Exactly solvable pieces for the spin-5/2 Heisenberg model on the kagome lattice with fully connected hexagons, J = (1/3, 1, 2/3)

Spins 5/2 sit on the infinite kagome lattice with fully connected hexagons. Its 2D cell has three sites (A1 to A3), and A2(0,−1) is A2 shifted by (0,−1) cells. Each cell's 15 bonds form three symmetry classes:
class 1, J₁ = 1/3: A1–A2, A1–A2(0,−1), A1–A3, A1–A3(1,−1), A2–A3, A2–A3(1,0) (making a connected net)
class 2, J₂ = 1: A1–A2(−1,0), A1–A2(1,−1), A1–A3(1,0), A1–A3(0,−1), A2–A3(0,1), A2–A3(1,−1) (second neighbours, making separate nets)
class 3, J₃ = 2/3: A1–A1(1,0), A2–A2(1,−1), A3–A3(0,1) (diameters of the hexagons, making chains)
H = Σ J Sᵢ·Sⱼ counts each bond once, with ħ = 1. Bound the ground-state energy per site, e.

Decimal bounds are rounded outwards (lower ones down, upper ones up). Gaps and percentages come from the printed numbers.

Let cₖ be the mean of ⟨S·S⟩ over class k. The classes have 2, 2 and 1 bonds per site, so e = (2/3)c₁ + 2c₂ + (2/3)c₃. An operator inequality on a small piece, averaged over its symmetry copies, constrains c₁, c₂ and c₃ in any state. Minimizing e under such constraints gives a lower bound. A piece's sites are numbered as listed, and a sum of spins shares its letter with its quantum number.

Single bonds allow −35/4 ≤ c₁, c₂, c₃ ≤ 25/4, so e ≥ −175/6, with the optimum c = (−35/4, −35/4, −35/4).

Stars.
(a) On the six-arm star {A1, A1(1,0), A1(−1,0), A2(−1,0), A3(1,0), A3(0,−1), A2(1,−1)}, K = S₂+…+S₇ and T = S₁+K give S₁·K = (1/2)T(T+1) − (1/2)K(K+1) − 35/8, with minimum −40 at (K, T) = (15, 25/2) (next −75/2 at (14, 23/2), then −35 at (13, 21/2)). Its bonds 1–4, 1–5, 1–6, 1–7 (class 2) and 1–2, 1–3 (class 3) give 4c₂ + 2c₃ ≥ −40, which the last optimum's −105/2 violates.
(b) On the eight-arm star {A1, A2, A3, A2(−1,0), A2(0,−1), A3(1,0), A3(0,−1), A2(1,−1), A3(1,−1)}, K = S₂+…+S₉ and T = S₁+K give S₁·K = (1/2)T(T+1) − (1/2)K(K+1) − 35/8, with minimum −105/2 at (K, T) = (20, 35/2) (next −50 at (19, 33/2), then −95/2 at (18, 31/2)). Its bonds 1–2, 1–3, 1–5, 1–9 (class 1) and 1–4, 1–6, 1–7, 1–8 (class 2) give 4c₁ + 4c₂ ≥ −105/2, which the last optimum's −70 violates.
By (a) and (b), e = (1/3)(4c₂ + 2c₃) + (1/6)(4c₁ + 4c₂) ≥ −40/3 − 35/4 = −265/12, now at c = (−25/4, −55/8, −25/4).

Simplices.
(c) On the triangle {A1, A2(−1,0), A3(0,−1)}, T = S₁+S₂+S₃ gives S₁·S₂ + S₁·S₃ + S₂·S₃ = (1/2)T(T+1) − 105/8, with minimum −51/4 at T = 1/2 (next −45/4 at 3/2, then −35/4 at 5/2). Its three bonds of class 2 give 3c₂ ≥ −51/4, which the last optimum's −165/8 violates.
(d) On the 6-site simplex {A1, A3, A1(−1,0), A2(−1,0), A2(0,−1), A3(0,−1)}, T = S₁+…+S₆ gives (the sum of all pairs' products among S₁, S₂, S₃, S₄, S₅, S₆) = (1/2)T(T+1) − 105/4, with minimum −105/4 at T = 0 (next −101/4 at 1, then −93/4 at 2). Its six class-1, six class-2 and three class-3 bonds give 6c₁ + 6c₂ + 3c₃ ≥ −105/4, which the last optimum's −195/2 violates.
The new optimum also rests on a piece of an earlier kind.
(e) On the two-arm star {A1, A1(1,0), A1(−1,0)}, K = S₂+S₃ and T = S₁+K give S₁·K = (1/2)T(T+1) − (1/2)K(K+1) − 35/8, with minimum −15 at (K, T) = (5, 5/2) (next −25/2 at (4, 3/2), then −23/2 at (5, 7/2)). Its two bonds of class 3 give 2c₃ ≥ −15, which the last optimum's −25/2 satisfies.
By (e), (c) and (d), e = (1/6)(2c₃) + (4/9)(3c₂) + (1/9)(6c₁ + 6c₂ + 3c₃) ≥ −5/2 − 17/3 − 35/12 = −133/12, now at c = (29/8, −17/4, −15/2).

Complete multipartite pieces gain nothing, as c = (29/8, −17/4, −15/2) still satisfies all 21 inequalities kept for these pieces, which aren't listed here.

Pieces with weighted inner bonds.
(f) On the bow tie {A1, A2(−1,0), A3(0,−1), A3(1,0), A2(1,−1)}, K = S₂+S₃, L = S₄+S₅, M = K+L and T = S₁+M give 6S₁·M + 5S₄·S₅ + 5S₂·S₃ = 3T(T+1) − 3M(M+1) + (5/2)L(L+1) + (5/2)K(K+1) − 455/4, with minimum −265/2 at (K, L, M, T) = (2, 2, 4, 3/2), (2, 3, 5, 5/2) and (3, 3, 6, 7/2) (next −255/2), up to swapping like groups of sites. Its six bonds of class 2, counted with their weights, give 34c₂ ≥ −265/2, which the last optimum's −289/2 violates.
(g) On the 7-site piece {A1, A1(1,0), A3(1,0), A2(1,−1), A1(−1,0), A2(−1,0), A3(0,−1)}, K = S₂+S₃+S₄, L = S₅+S₆+S₇, M = K+L and T = S₁+M give 11S₁·M + 5(S₅·S₆ + S₅·S₇ + S₆·S₇) + 5(S₂·S₃ + S₂·S₄ + S₃·S₄) = (11/2)T(T+1) − (11/2)M(M+1) + (5/2)L(L+1) + (5/2)K(K+1) − 1435/8, with minimum −565/2 at (K, L, M, T) = (9/2, 9/2, 9, 13/2), (9/2, 11/2, 10, 15/2) and (11/2, 11/2, 11, 17/2) (next −555/2), up to swapping like groups of sites. Its four class-1, six class-2 and two class-3 bonds, counted with their weights, give 20c₁ + 54c₂ + 22c₃ ≥ −565/2, which the last optimum's −322 violates.
By (d), (f) and (g), e = (1/54)(6c₁ + 6c₂ + 3c₃) + (7/612)(34c₂) + (1/36)(20c₁ + 54c₂ + 22c₃) ≥ −35/72 − 1855/1224 − 565/72 = −12055/1224, now at c = (1735/816, −265/68, −125/24).

Trial states give upper bounds.
Point the spins in a plane, with A1 at 0°, A2 at 0°, A3 at 0°, and turn them by 120° and 240° per cell along the two axes. Then c₁ = (25/8)cos 0° + (25/8)cos 120°, c₂ = (25/4)cos 120° and c₃ = (25/4)cos 120°, so e ≤ −175/24 < −7.2916.
Put the whole cell up, reversing with each step along the second axis. Then 2 of 6, 4 of 6 and 2 of 3 bonds are antiparallel, so c = (25/12, −25/12, −25/12) and e ≤ −25/6 < −4.1666.
On each antiparallel bond of class 2, with i up and j down, now apply exp(−2iθ SˣᵢSʸⱼ), and write s = sin θ, u = cos θ. These gates commute, and a partner of spin S shortens a site's mean spin by u^(2S). Summing 2S over a site's partners gives m = 10 (A1) and 15 (A2, A3). With g = uᵐ⁻¹, a gated bond's ⟨S·S⟩ is multiplied by gᵢgⱼ + s(gᵢ + gⱼ), and any other's by u^(2S) for each partner that its ends don't share:
  c₁ = (25/12)u³⁰
  c₂ = (25/12)u¹⁵ − (25/12)u²³ − (25/12)u²⁸ − (25/12)su⁹ − (25/4)su¹⁴
  c₃ = (25/12)u²⁰ − (25/6)u³⁰
At s = 0.1, c ≈ (1.7918, −2.5154, −1.6994) and e ≤ −4.9692.

Each row keeps the pieces above it, except in the last column. Gaps run from the exact fractions above to the −175/24 of the coplanar state, relative to its magnitude.
pieces added | inequalities kept for these pieces (the strongest for each left side) | e ≥ | gap | e ≥ from these and single bonds
single bonds | 6 | −29.1667 | 300% | −29.1667
stars | 21 | −22.0834 | 203% | −22.0834
simplices | 7 | −11.0834 | 52% | −11.5000
complete multipartite pieces | 21 | −11.0834 | 52% | −17.1667
pieces with weighted inner bonds | 2703 | −9.8489 | 35% | −9.8489
The last column also rests on:
  3c₁ + 4c₂ + 2c₃ ≥ −111/4, from equal weights on the triangular bipyramid {A1(1,0), A3(1,0), A2(1,−1), A1, A2}
  32c₁ + 32c₂ + 16c₃ ≥ −140, from weights 6 (3–4, 3–5, 3–6, 4–5, 4–6, 5–6), 5 (1–3, 1–4, 1–5, 1–6, 2–3, 2–4, 2–5, 2–6) and 4 (1–2) on the 6-site simplex {A1, A2, A1(1,0), A3(1,0), A2(1,−1), A3(1,−1)}
  for simplices, e = (1/3)c₃ + (4/9)(3c₂) + (1/9)(6c₁ + 6c₂ + 3c₃) ≥ −35/12 − 17/3 − 35/12 = −23/2
  for complete multipartite pieces, e = (1/3)(−c₁) + (2/3)c₂ + (1/3)(3c₁ + 4c₂ + 2c₃) ≥ −25/12 − 35/6 − 37/4 = −103/6
  for pieces with weighted inner bonds, e = (7/612)(34c₂) + (1/288)(32c₁ + 32c₂ + 16c₃) + (1/36)(20c₁ + 54c₂ + 22c₃) ≥ −1855/1224 − 35/72 − 565/72 = −12055/1224
Of the inequalities kept in all rows together, 2743 aren't printed above, as no bound in the table needs them.

So −9.8489 ≤ e ≤ −7.2916. The coplanar state, with c = (25/16, −25/8, −25/8), leaves slack 15/2 in (d), 105/4 in (f) and 305/4 in (g). Multiplied by 1/54, 7/612 and 1/36, that is 5%, 12% and 83% of the gap of 1565/612. With e ≤ −175/24, single bonds and the lettered inequalities force c₁ ≥ −1.710; −3.898 ≤ c₂ ≤ −1.406; −7.500 ≤ c₃ ≤ 2.464.

Varying J₃ alone also uses:
  34c₂ + 12c₃ ≥ −415/2, from weights 6 (1–2, 1–3, 1–4, 1–5, 1–6, 1–7) and 5 (4–5, 6–7) on the 7-site piece {A1, A1(1,0), A1(−1,0), A2(−1,0), A3(0,−1), A3(1,0), A2(1,−1)}
  24c₁ + 44c₂ ≥ −250, from weights 6 (1–2, 1–3, 1–4, 1–5, 1–6, 1–7, 1–8, 1–9) and 5 (2–3, 4–5, 6–7, 8–9) on the four-triangle windmill {A1, A2, A3(1,−1), A3, A2(0,−1), A2(−1,0), A3(0,−1), A3(1,0), A2(1,−1)}
The bound is then a broken line:
J₃ | optimal c | e ≥
0 to 1/3 | (−445/136, −265/68, 95/17) | −2035/204 + (95/17)J₃
1/3 to 11/15 | (1735/816, −265/68, −125/24) | −7805/1224 − (125/24)J₃
11/15 to 41/51 | (445/136, −265/68, −25/4) | −1145/204 − (25/4)J₃
41/51 to 2 | (235/68, −235/68, −15/2) | −235/51 − (15/2)J₃